Lowest level of an octomino with free, hard and attractive walls

· A B C
D E · ·
F G · ·
H · · ·

In the union of these 8 unit squares, a particle has the energy ∫|∇ψ|² + ∮αψ², so that ∂ψ/∂n + αψ = 0 on the boundary. Here α = −1.5 along the right of H; α = ∞ (hard, ψ = 0) along the left of DFH and the bottom of BC; and α = 0 (free, or Neumann) on every other wall. Bound the lowest eigenvalue λ, in the continuum, and decide its sign. How does λ respond to a change of one wall?

Bounds are rounded outwards (lower ones down, upper ones up). Gaps come from the printed numbers.

Along a straight run of squares, the energy per unit probability is at least the lowest level of an interval with the same length and end coefficients.

direction | runs | length | α at the ends | level ≥
along x | ABC | 3 | 0, 0 | 0
along x | DE, FG | 2 | 0, ∞ | 0.616
along x | H | 1 | −1.5, ∞ | −1.659
along y | AEG, DFH | 3 | 0, 0 | 0
along y | B, C | 1 | 0, ∞ | 2.467

No square's two runs are cheaper than H's, so slicing gives λ ≥ −1.659.

From above, try a piecewise bilinear ψ with these corner values:

 ·  0  0  0  0
 0  1  0  0  0
 0  2  3  ·  ·
 0  7  4  ·  ·
 0 19  ·  ·  ·

Summed over A to H, ∫|∇ψ|² = (4 + 0 + 0 + 16 + 28 + 184 + 76 + 1374)/6 = 841/3 and ∫ψ² = (4 + 0 + 0 + 28 + 94 + 268 + 610 + 2172)/36 = 794/9. The integral of ψ² is 181 where α = −1.5. So λ ≤ 159/1588 ≤ 0.1002.

Hersch's method gives each shared edge its own number p, and adds p∫ψ² over that edge to the energy on one side and −p∫ψ² on the other, which changes nothing in total. Each square then separates into intervals with these Robin coefficients at their ends (α at walls), and λ is at least the lowest square's level. The table gives each interval's two coefficients and its ground state, with rounded constants and coordinates measured within the square, and adds up the exact levels, each rounded down.

square | x ends: ground state | y ends: ground state | level ≥
A | (0, 1.7): cos(1.03x) | (−1, 0): cosh(1.20(1−y)) | 1.055 − 1.440 = −0.385
B | (−1.7, 1.6): cosh(1.70(1−x) + 1.7) | (∞, 0): sin(πy/2) | −2.903 + 2.467 = −0.436
C | (−1.6, 0): cosh(1.71(1−x)) | (∞, 0): sin(πy/2) | −2.920 + 2.467 = −0.453
D | (∞, −0.5): sin(1.17x) | (−1.1, 0): cosh(1.28(1−y)) | 1.358 − 1.647 = −0.289
E | (0.5, 0): cos(0.653(1−x)) | (−0.9, 1): sinh(0.881(1−y) + 1.4) | 0.426 − 0.776 = −0.350
F | (∞, 0.8): sin(1.96x) | (−2, 1.1): cosh(2.02(1−y) + 0.61) | 3.836 − 4.084 = −0.248
G | (−0.8, 0): cosh(1.03(1−x)) | (0, 0.9): cos(0.827y) | −1.066 + 0.684 = −0.382
H | (∞, −1.5): sinh(1.29x) | (0, 2): cos(1.08y) | −1.659 + 1.159 = −0.500

Hence λ ≥ −0.500, set by H. Subdividing tightens this. Each row below uses the optimal p on its grid for the lower bound, and Rayleigh–Ritz with piecewise biquadratic functions for the upper one. The best trial state's kinetic energy is 4.26. Graded parts grow as 1:3:5:… from both ends.

parts per side | numbers p | functions | lower | upper | gap/kinetic energy | time
1 | 8 | 37 | −0.473 | −0.287 | 4.4% | 5 ms
2 equal | 48 | 139 | −0.435 | −0.336 | 2.3% | 10 ms
4 graded | 224 | 535 | −0.384 | −0.356 | 0.66% | 20 ms
8 graded | 960 | 2095 | −0.3679 | −0.3605 | 0.17% | 70 ms
16 graded | 3968 | 8287 | −0.3632 | −0.3611 | 0.049% | 0.3 s

The attraction pulls λ below zero, which row 1 above is the first to prove.

With a single wall changed, the same two methods give these enclosures of λ, for seven of the ten walls.

wall | α | lower | upper
right of H | −1.5 → 0 | 0.890 | 0.911
bottom of BC | ∞ → 0 | −0.3679 | −0.3647
left of DFH | ∞ → 0 | −1.467 | −1.463
top of D | 0 → ∞ | −0.3597 | −0.3561
left of A | 0 → ∞ | −0.3610 | −0.3574
right of EG | 0 → ∞ | −0.3093 | −0.3057
top of ABC | 0 → ∞ | −0.3634 | −0.3600